The two lowest ¹P° levels of Li⁺, with all forces screened at κ = 0.15

Two electrons move in continuous space around a fixed nucleus of charge 3. In atomic units,
H = p₁²/2 + p₂²/2 − 3exp(−0.15r₁)/r₁ − 3exp(−0.15r₂)/r₂ + exp(−0.15r₁₂)/r₁₂.
The ¹P° sector has L = 1, odd parity and symmetry in the positions of 1 and 2. Its continuum starts at E∞, the screened 1s energy of Li²⁺. Enclose its lowest levels E₁ ≤ E₂, relative to the binding energies Bₖ = E∞ − Eₖ, taking the bound on E₃ from a homotopy.

Bounds and the final ranges are rounded outwards (lower ends down, upper ends up), but Ritz values along the path to the nearest. Gaps, shortfalls and margins come from the printed numbers, unless stated otherwise.

The start. Dropping exp(−0.15r₁₂)/r₁₂ leaves H(0), two electrons in −3exp(−0.15r)/r. Counting nodes in interval arithmetic gives −4.06634786 ≤ E∞ ≤ −4.06634785. Every other orbital lies above −0.74, and twice that exceeds E∞, so below E∞ one electron stays in 1s. Screening raises a level by between 0 and 0.45:
orbital | Coulomb | screened ≥ | Coulomb + 0.45
2p | −1.12500 | −0.72667 | −0.67500
3p | −0.50000 | −0.16703 | −0.05000
4p | −0.28125 | −0.02339 | 0.16875
There is no 5p level below −0.001.
Adding E∞, the lowest ¹P° levels of H(0) are at least −4.79302 (1s2p), −4.23338 (1s3p), −4.08974 (1s4p) and −4.06735 (all the rest).

The homotopy. H(t) = H(0) + t exp(−0.15r₁₂)/r₁₂ increases with t, so a lower bound on a level holds for all later t. Each step picks a t at which level j is still under the known bound ρ on level j + 1, and bounds level j by Temple's inequality, Eⱼ ≥ ⟨H⟩ − σ²/(ρ − ⟨H⟩), for a function of 120 terms with variance σ². It starts from H(0)'s level 4, and rounds each bound down:
t | known | ⟨H(t)⟩ | σ² | new
0.595 | E₄ ≥ −4.06735 | −4.068665 | 1.44e-6 | E₃ ≥ −4.06977
So the index falls from 4 to 3.

The lowest Ritz values along the path, in the homotopy's space of 120 terms, with – for those above E∞:
t | E₁ | E₂ | E₃
0 | −4.79301 | −4.23337 | −4.08973
0.25 | −4.64516 | −4.18841 | −4.07837
0.5 | −4.51597 | −4.15078 | −4.07066
0.75 | −4.40456 | −4.12033 | −4.06653
1 | −4.31003 | −4.09683 | –

Temple and Lehmann. Take the bound on E₃ as ρ = −4.06977. No level lies between E₂ and ρ, so (H − E₂)(H + 4.06977) ≥ 0. Any ψ with ⟨H⟩ < −4.06977 and variance σ² then gives E₂ ≥ ⟨H⟩ − σ²/(−4.06977 − ⟨H⟩). Temple's bound uses the second Rayleigh–Ritz function, and Lehmann's the function that maximizes the right-hand side, among
ψ = [w₂P(Ω) + w₁P(Ω − 2)] exp(−3r₁ − 0.87r₂) + w₂P(Ω − 2) exp(−4.5r₁ − 4.5r₂) + (1 ↔ 2),
where wⱼ = xⱼ + iyⱼ, and each P(n) is any polynomial of degree n in r₁, r₂, r₁₂ (absent for n < 0). The table gives the Ritz upper bound, that function's variance, the two lower bounds, and the gap from Lehmann to Ritz.
Ω | terms | Ritz | σ² | Temple | Lehmann | gap/B₂ | seconds
1 | 4 | −4.010 | 0.110 | – | – | – | 0.02
2 | 12 | −4.079 | 0.0220 | −6.5 | −4.32 | 7.9 | 0.07
3 | 28 | −4.0919 | 0.0115 | −4.62 | −4.186 | 3.1 | 0.1
4 | 55 | −4.0955 | 0.00347 | −4.24 | −4.108 | 0.41 | 0.3
5 | 96 | −4.0964 | 0.00137 | −4.148 | −4.0987 | 0.076 | 0.8
6 | 154 | −4.09673 | 4.17e-4 | −4.113 | −4.09710 | 0.012 | 2
Up to Ω = 1 the Ritz value exceeds −4.06977, so no lower bound is given. Interval arithmetic certifies −4.09710 ≤ E₂ ≤ −4.09673, and the upper bound gives the scale B₂ ≈ 0.03038.

What mattered for E₂. With the space at Ω = 5 restricted in one way at a time, the unrounded bounds lie this far from the unrounded Ritz value at Ω = 6, in units of B₂:
restriction | terms | Ritz above | Lehmann below
full space | 96 | 0.0087 | 0.062
without exp(−4.5r₁ − 4.5r₂) | 76 | 0.014 | 0.29
no r₁₂ in P | 41 | 0.026 | 2.8
even powers of r₁₂ in P | 60 | 0.012 | 2.3
P linear in r₁₂ | 68 | 0.0090 | 0.49
P quadratic in r₁₂ | 84 | 0.0087 | 0.088
only the factor w₂ | 76 | 0.0091 | 0.076

Level 1. The lower bound on E₂, rounded down, now serves as ρ = −4.098, with
ψ = [w₂P(Ω) + w₁P(Ω − 2)] exp(−3r₁ − 1.7r₂) + w₂P(Ω − 2) exp(−4.5r₁ − 4.5r₂) + (1 ↔ 2).
Ω | terms | Ritz | σ² | Temple | Lehmann | gap/B₁ | seconds
0 | 1 | −4.01 | 0.767 | – | – | – | 0.01
1 | 4 | −4.258 | 0.129 | −5.07 | −4.77 | 2.1 | 0.02
2 | 12 | −4.301 | 0.0422 | −4.51 | −4.331 | 0.12 | 0.07
3 | 28 | −4.3087 | 0.0104 | −4.359 | −4.3127 | 0.016 | 0.1
4 | 55 | −4.30987 | 0.00187 | −4.3187 | −4.31033 | 0.0019 | 0.2
5 | 96 | −4.310018 | 2.90e-4 | −4.3114 | −4.310072 | 2.2e-4 | 0.6
6 | 154 | −4.3100355 | 3.89e-5 | −4.31022 | −4.3100414 | 2.4e-5 | 2
Up to Ω = 0 the Ritz value exceeds −4.098, so no lower bound is given. At Ω = 2, by the unrounded values, Lehmann gives up about 0.0063 in ⟨H⟩ to cut σ² from 0.0422 to 0.00702. So −4.3100414 ≤ E₁ ≤ −4.3100355, and the upper bound gives the scale B₁ ≈ 0.2437.

A certificate of 8 terms:
ψ = (r₂ + 0.072r₁₂ − 0.43r₂² − 0.14r₁r₂ + 0.13r₁r₁₂ + 0.19r₂³) w₂ exp(−3r₁ − 1.7r₂) + (0.44 + 0.83r₁) w₂ exp(−4.5r₁ − 4.5r₂) + (1 ↔ 2)
has ⟨H⟩ ≈ −4.3064 and σ² ≈ 0.00795. Subtracting 0.00795/0.2084 gives E₁ ≥ −4.345, which is 0.14 B₁ short of the upper bound. Refitting without each term in turn, with unrounded coefficients, multiplies the shortfall by 12, 1.7, 3.3, 2.1, 2.1, 6.4, 3.5, 2.8.

Where the slack in E₁ is. By quadrature, each range of the larger distance holds these shares of the Ritz function's probability and variance:
max(r₁, r₂) | probability at Ω = 5 | σ² at Ω = 2 | σ² at Ω = 5
below 0.2 | < 0.1% | 13.0% | 38.8%
0.2 to 0.7 | 0.9% | 54.5% | 21.9%
0.7 to 3 | 64.5% | 25.8% | 15.9%
3 to 7 | 34.2% | 6.6% | 19.5%
above 7 | 0.4% | 0.1% | 3.9%

What the starting level buys:
start at t = 0 | steps in t | E₃ ≥ | margin over E₂'s upper bound, in B₂
E₃ ≥ −4.08974 | none | −4.08974 | 0.23
E₄ ≥ −4.06735 | 0.595 | −4.06977 | 0.89

What follows. One unit of energy is about 27.211 eV, and the approximate values come from the lower ends. The last 2 columns show how far each lower bound falls short of the best upper one, divided by that level's scale.
k | Bₖ | ≈ Bₖ in eV | H(0) | Lehmann
1 | 0.2436876 to 0.2436936 | 6.63 | 2.0 | 2.4e-5
2 | 0.03038 to 0.03076 | 0.827 | 4.5 | 0.012
Any third ¹P° level is bound by at most 0.0035.